The spin of six strongly repelling electrons on a seven-site cluster with 14 bonds

The seven sites have one orbital each, and the 14 bonds are 1–2–…–7, 1–3, 1–4, 1–5, 1–6, 1–7, 3–6, 4–6 and 4–7. The Hamiltonian is H = −t Σ hᵢⱼ + U Σ nᵢ↑nᵢ↓, where hᵢⱼ = Σσ (c†ᵢσ cⱼσ + h.c.) hops along a bond. Here t = −1, so energies are in units of |t|.

This finite Hubbard model holds six electrons, and E(S) is its lowest energy with total spin S. Which spin does the ground state have at large U, and from which U on can that be proved?

Each U that suffices for the proof is rounded up, as are bounds marked ≤, and any U up to which a trial state wins is rounded down. Ratios and percentages come from the printed numbers.

The one-electron levels are −2.1765, −1.6032, −1, −0.4424, 0, 0.8991 and 4.3230. The fully polarized state fills the lowest six, for an energy of −4.3230 at any U. There is one hole, and the product of the matrix elements −t is positive around every loop, so Nagaoka's theorem puts that state among the lowest at U = ∞. Let T be the hopping, P project on states with no doubly occupied site, and Q = 1 − P. At U = ∞ only PTP is left.

S | multiplets in P | in Q | lowest of T | lowest of PTP
0 | 35 | 455 | −9.5594 | −3.3915
1 | 63 | 525 | −9.0018 | −3.9386
2 | 35 | 105 | −7.3986 | −4.2415
3 | 7 | 0 | −4.3230 | −4.3230

The septet wins at U = ∞, and since that state feels no repulsion, its energy E* ≈ −4.3230 is an upper bound at every U. For another spin, let γ be the height of PTP above E*, and κ the depth of T below E*, so that Q(H − E*)Q ≥ U − κ. With B = QTP, the Schur complement shows that this spin lies above E* once U > κ + ‖B(PTP − E*)⁻¹B†‖, and more crudely once U > κ + ‖B‖²/γ. For S = 2 the crude value is about 3.0756 + 18.55/0.0815. Keeping all of QHQ gives the exact U at which the spin passes E*. Each value is rounded up and verified (0.3 s in all), and covers every larger U.

S | κ | γ | ‖B‖² | U that suffices: crude | with the resolvent | with all of QHQ
0 | 5.2364 | 0.9315 | 27.56 | 34.9 | 20.7 | 13.5
1 | 4.6788 | 0.3844 | 25.22 | 70.3 | 27.6 | 21.5
2 | 3.0756 | 0.0815 | 18.55 | 231 | 52.8 | 48.5

So the ground state is a septet for every U ≥ 48.5. The crude test asks for 4.8 times that, and the resolvent for 1.09 times. Trial states show where full polarization fails. Moving the top electron to the lowest orbital with its spin reversed gains 3.0756, and costs U times the double occupancy Σ⟨nᵢ↑⟩⟨nᵢ↓⟩ = 0.7442×0.0712 + 0.4793×0.0116 + 0.6466×0.2515 + 2×0.7567×0.1285 + 2×0.8083×0.2043 ≈ 0.746. A Gutzwiller factor g on the doubly occupied amplitudes trades one for the other.

g | ⟨T⟩ − E* ≤ | double occupancy ≤ | beats E* for U <
1 | −3.0755 | 0.74596 | 4.12
0.7 | −2.9025 | 0.58997 | 4.91
0.5 | −2.3997 | 0.42333 | 5.66
0.3 | −1.2586 | 0.20903 | 6.02
0.2 | −0.3905 | 0.10511 | 3.71
0.1 | 0.6135 | 0.02853 | never

The best state with one reversed spin beats E* up to U = 48.4. The threshold for full polarization therefore lies between 48.4 and 48.5. The table's best Gutzwiller state gets to 12% of the latter. Uncertified values of E(S) − E*, for the spins that depend on U, are:

U | S = 0 | S = 1 | S = 2
1 | −3.817 | −3.592 | −2.377
2 | −2.631 | −2.712 | −1.795
5 | −1.187 | −1.239 | −0.825
10 | −0.283 | −0.457 | −0.348
20 | 0.293 | −0.029 | −0.121
50 | 0.671 | 0.226 | 0.003
100 | 0.801 | 0.305 | 0.042

Other electron numbers N < 7 go the same way.

N | E* | other S | κ | γ | ‖B‖² | U with the resolvent | with all of QHQ
2 | −3.7797 (S = 1) | 0 | 0.5733 | 0.1729 | 18.21 | 16.1 | 11.7
3 | −5.0186 (S = 1/2) | 3/2 | −0.2389 | 0.2389 | 0.00 | 0 | 0
4 | −5.3295 (S = 1) | 0 | 2.2299 | 0.0660 | 24.19 | 66.6 | 61.5
4 | the same | 2 | −0.1074 | 0.1074 | 0.00 | 0 | 0
5 | −5.2221 (S = 5/2) | 1/2 | 3.3373 | 0.4424 | 25.49 | 23.3 | 17.7
5 | the same | 3/2 | 2.1765 | 0.1359 | 21.18 | 26 | 21.4